Free energy of the spin-½ Heisenberg antiferromagnet on the simple cubic lattice with two types of bond at T = 5

The infinite simple cubic lattice has sites A and B in each cell (x,y,z). With a bare letter meaning cell 0, the bonds of type 1 are the translates of A–A(0,0,1), A–B, A–B(−1,0,0) and B–B(0,1,0); those of type 2 are the translates of A–A(0,1,0) and B–B(0,0,1). Each site has Pauli matrices σ = (X, Y, Z), and H is the sum of σᵢ·σⱼ over bonds of type 1 and 2 σᵢ·σⱼ over bonds of type 2. Bound f = −T ln tr e^(−H/T) per site.

Bounds are rounded outwards (lower ones down, upper ones up). Gaps and their scale Δ come from the printed numbers, and Δ is rounded up.

Cover the lattice with copies of a tile of N sites. The product of their Gibbs states gives Nf ≤ −T ln tr e^(−H_tile/T) + ⟨cut bonds⟩ (Gibbs–Bogoliubov). For a lower bound, put bonds related by H's symmetries in one class, and divide each coupling in the tile by the share of its class that the tiles keep. H is then the mean of that tiling's symmetric images, and as f is concave in H, Nf is at least the scaled tile's free energy.

The tile 1 = A, 2 = B has these levels.
total spin 0: −3
total spin 1: 1
The trace is e^(3/5) + 3e^(−1/5) ≈ 4.2783, and the cut bonds average zero, so f ≤ −3.6338. It lacks a class of bond, and so gives no lower bound.

The tile 1 = A, 2 = B, 3 = A(0,1,0), 4 = B(0,0,1), repeated by (1,0,0), (0,2,0) and (0,1,1), has these levels.
total spin 0: −5 − 2√13, −5 + 2√13
total spin 1: −1 − 2√5, −3, −1 + 2√5
total spin 2: 5
The trace is e^(2.44222) + 3e^(1.0944) + 3e^(3/5) + e^(−0.442) + 3e^(−0.6944) + 5e^(−1) ≈ 29.907, so f ≤ −4.2476.

The tile 1 = B(0,0,−1), 2 = A(0,−1,0), 3 = A, 4 = B, 5 = A(0,1,0), 6 = B(0,0,1), repeated by (1,0,0), (0,3,0) and (0,1,1), has these levels.
total spin 0: −5 − 2√33, −7 (×2), −3, −5 + 2√33
total spin 1: the characteristic polynomial has the factor E³ + 13E² − 77E − 449, and the levels are −16.054, −3 − 4√2 (×2), −3.977, −3, 1, −3 + 4√2 (×2), 7.032
total spin 2: 1 − 4√3, −3, 5 (×2), 1 + 4√3
total spin 3: 9
With them unrounded, the trace is e^(3.30) + 3e^(3.21) + 6e^(1.73) + 2e^(7/5) + 5e^(1.19) + … ≈ 195.715, so f ≤ −4.3972.

These are the bounds from the tiles found to keep the most squared coupling, with times that leave out that search.
N | bonds kept | f ≥ | f ≤ | time
2 | 1 of 6 | – | −3.6338 | <0.01 s
4 | 3 of 12 | – | −4.2476 | <0.01 s
6 | 5 of 18 | – | −4.3972 | 0.01 s
8 | 7 of 24 | – | −4.4850 | 0.02 s
10 | 9 of 30 | – | −4.5371 | 0.09 s
12 | 20 of 36 | −6.6551 | −4.5924 | 3 s

Now order the sites by z, then y, then x, then letter. Give each a shield, a few earlier sites, and let h be its bonds to earlier sites. By strong subadditivity, f is at least the mean over sites of ⟨h⟩ − T[S(site and shield) − S(shield)]. Each term alone is at least −T ln λmax(R), where R is e^(−h/T) traced over the site.
A has the earlier neighbours B(−1,0,0), A(0,−1,0), A(0,0,−1), and R has eigenvalues 2.223 (×2), 2.666 (×2), 3.539 (×4). Its shield then grows by B(0,0,−1), A(0,1,−1), B(0,−1,0).
B has the earlier neighbours A, B(0,−1,0), B(0,0,−1), and R has eigenvalues 2.223 (×2), 2.666 (×2), 3.539 (×4). Its shield then grows by A(1,−1,0), B(0,1,−1), A(1,0,−1).
So −(5/2) ln(3.539 × 3.539) gives f ≥ −6.32. The Markov entropy decomposition instead minimizes that mean over density matrices that agree wherever their images under H's symmetries overlap, with shields grown to k sites. Its gap to the best tiling's f ≤ −4.5924 is given relative to Δ = 2.30, the most that the best lower bound lets f lie below −T ln 2.
k | unknown averages | f ≥ | gap/Δ | time
3 | 9 | −6.2107 | 70% | 0.2 s
4 | 27 | −5.9703 | 60% | 0.4 s
5 | 138 | −5.8313 | 54% | 2 s
6 | 562 | −5.7578 | 51% | 20 s

These are some uncertified averages in the density matrices that attain those bounds, with a dash where none of them holds the sites.
average | k = 3 | k = 4 | k = 6
⟨XX⟩ on A, A(0,0,1) | −0.369 | −0.369 | −0.301
⟨XX⟩ on A, B | −0.380 | −0.314 | −0.295
⟨XX⟩ on A, A(0,1,0) | −0.474 | −0.486 | −0.486
⟨ZZ⟩ on A, B(0,0,−1) | 0.328 | 0.238 | 0.222
⟨ZZ⟩ on B(−1,0,0), B(0,0,−1) | – | −0.489 | −0.376
⟨ZZ⟩ on A(0,−1,0), A(0,0,−1) | 0.323 | 0.319 | 0.230
⟨ZZ⟩ on A(0,−1,0), B(0,0,−1) | – | −0.313 | −0.285

With translations as the only lattice symmetry, k = 5 gives −5.8962. For comparison, the high-temperature series −T ln 2 − 9T⁻¹ − 10T⁻² + (69/2)T⁻³ is no bound. It is set beside the bounds on f here.
T | k = 5 ≥ | tiles ≤ | series
20 | −14.347 | −14.132 | −14.334
10 | −7.990 | −7.487 | −7.897
5 | −5.832 | −4.592 | −5.390
5/2 | −5.867 | −3.710 | −4.725
5/4 | −6.304 | −3.561 | 3.198